The transverse-field Ising model on a ring of 7 with a dangling site on each vertex, at Γ = 2

With Pauli matrices on 14 sites, H = C − Γ Σ Xᵢ and C = Σ J ZᵢZⱼ over 14 bonds:
J = −1 on 1–2, 1–7, 1–8, 2–3, 2–9, 3–4, 3–10, 4–5, 4–11, 5–6, 5–12, 6–7, 6–13, 7–14
Bound the lowest energy E₀.

Bounds are rounded outwards (lower ones down, upper ones up), and the values g(b) are rounded down before they are summed. Errors come from the printed bounds.

C is least, −14, in 2 configurations, such as all up. So −14 − 14×2 = −42 ≤ E₀ ≤ −28, the energy with every X = 1. Give each site half of its bonds' energy, of size at most ½Σ|J|. Xᵢ anticommutes with that, so E₀ ≥ −7×√(2² + 0.5²) − 7×√(2² + 1.5²) ≥ −31.931.

No off-diagonal element is positive, so E₀ ≥ min Hψ/ψ over configurations, for any ψ > 0 (Barta). Take ψ = r^(C/2) with r = 0.785. If flipping site i raises C by 2bᵢ, then Hψ/ψ = Σ g(bᵢ) with g(b) = −b/2 − 2×0.785ᵇ, which is at least −2.468 at b = 3, −2.07 at 1, −2.048 at −1, −2.635 at −3. The worst configuration at each value of C:
C | configurations | down spins of the worst | Hψ/ψ
−14 | 2 | {} | 7g(3) + 7g(1) ≥ −31.766
−12 | 14 | {8} | 6g(3) + 7g(1) + g(−1) ≥ −31.346
−10 | 84 | {8,9} | 5g(3) + 7g(1) + 2g(−1) ≥ −30.926
−8 | 364 | {1} | 4g(3) + 8g(1) + g(−1) + g(−3) ≥ −31.115
−6 | 1022 | {2,8} | 4g(3) + 6g(1) + 3g(−1) + g(−3) ≥ −31.071
−4 | 2002 | {2,8,10} | 4g(3) + 4g(1) + 5g(−1) + g(−3) ≥ −31.027
−2 | 2968 | {1,3} | 2g(3) + 7g(1) + 3g(−1) + 2g(−3) ≥ −30.84
0 | 3432 | {2,7,8} | 2g(3) + 6g(1) + 3g(−1) + 3g(−3) ≥ −31.405
2 | 3038 | {2,4,8,10} | 2g(3) + 4g(1) + 5g(−1) + 3g(−3) ≥ −31.361
4 | 2002 | {2,4,8,10,12} | 2g(3) + 2g(1) + 7g(−1) + 3g(−3) ≥ −31.317
6 | 980 | {2,4,7,8} | 5g(1) + 5g(−1) + 4g(−3) ≥ −31.13
8 | 364 | {2,4,7,8,10} | 4g(1) + 5g(−1) + 5g(−3) ≥ −31.695
10 | 98 | {2,4,6,8,10,12} | 2g(1) + 7g(−1) + 5g(−3) ≥ −31.651
12 | 14 | {2,4,6,7,8,10,12} | 9g(−1) + 5g(−3) ≥ −31.607
So Barta's bound is E₀ ≥ −31.766.

The eigenvector certifies −29.81705 ≤ E₀ ≤ −29.81704. It has mean X ≈ 0.93, and weight ≈ 0.0059 on the 2 minima of C. Optimized Barta and Rayleigh bounds, with sizes counted after symmetry, and errors from that upper end relative to the 1.81704 that it gains below −28:
  log ψ ∝ C (1 parameter): −31.741 (106%) and −29.765 (2.9%)
  a weight per bond (2 parameters): −31.626 (99.6%) and −29.765 (2.9%)
  + ZᵢZⱼ at distance 2 (4 parameters, 0.1 s): −30.385 (31%) and −29.8109 (0.34%)
  + all ZᵢZⱼ (10 parameters, 0.1 s): −30.049 (13%) and −29.81621 (0.046%)
  + any function of each bᵢ (11 parameters, 0.1 s): −29.919 (5.6%) and −29.81674 (0.017%)
Minimizing ⟨H⟩ subject only to ⟨O†O⟩ ≥ 0 needs no enumeration. It gives −29.928 (6.1%; 32 moments) with O spanned by 1 and single Paulis, −29.928 (6.1%; 53 moments) with bond ZZ too and −29.8225 (0.30%; 242 moments, 0.4 s) with all bond strings.

The two simple lower bounds at other fields, each retuned:
Γ | anticommutation ≥ | r | Barta ≥ | E₀ ≤
0.25 | −14.56 | 0.402 | −14.82 | −14.28
1 | −20.45 | 0.6503 | −20.48 | −18.34
3 | −44.77 | 0.847 | −44.57 | −43.18
10 | −140.88 | 0.951 | −140.78 | −140.35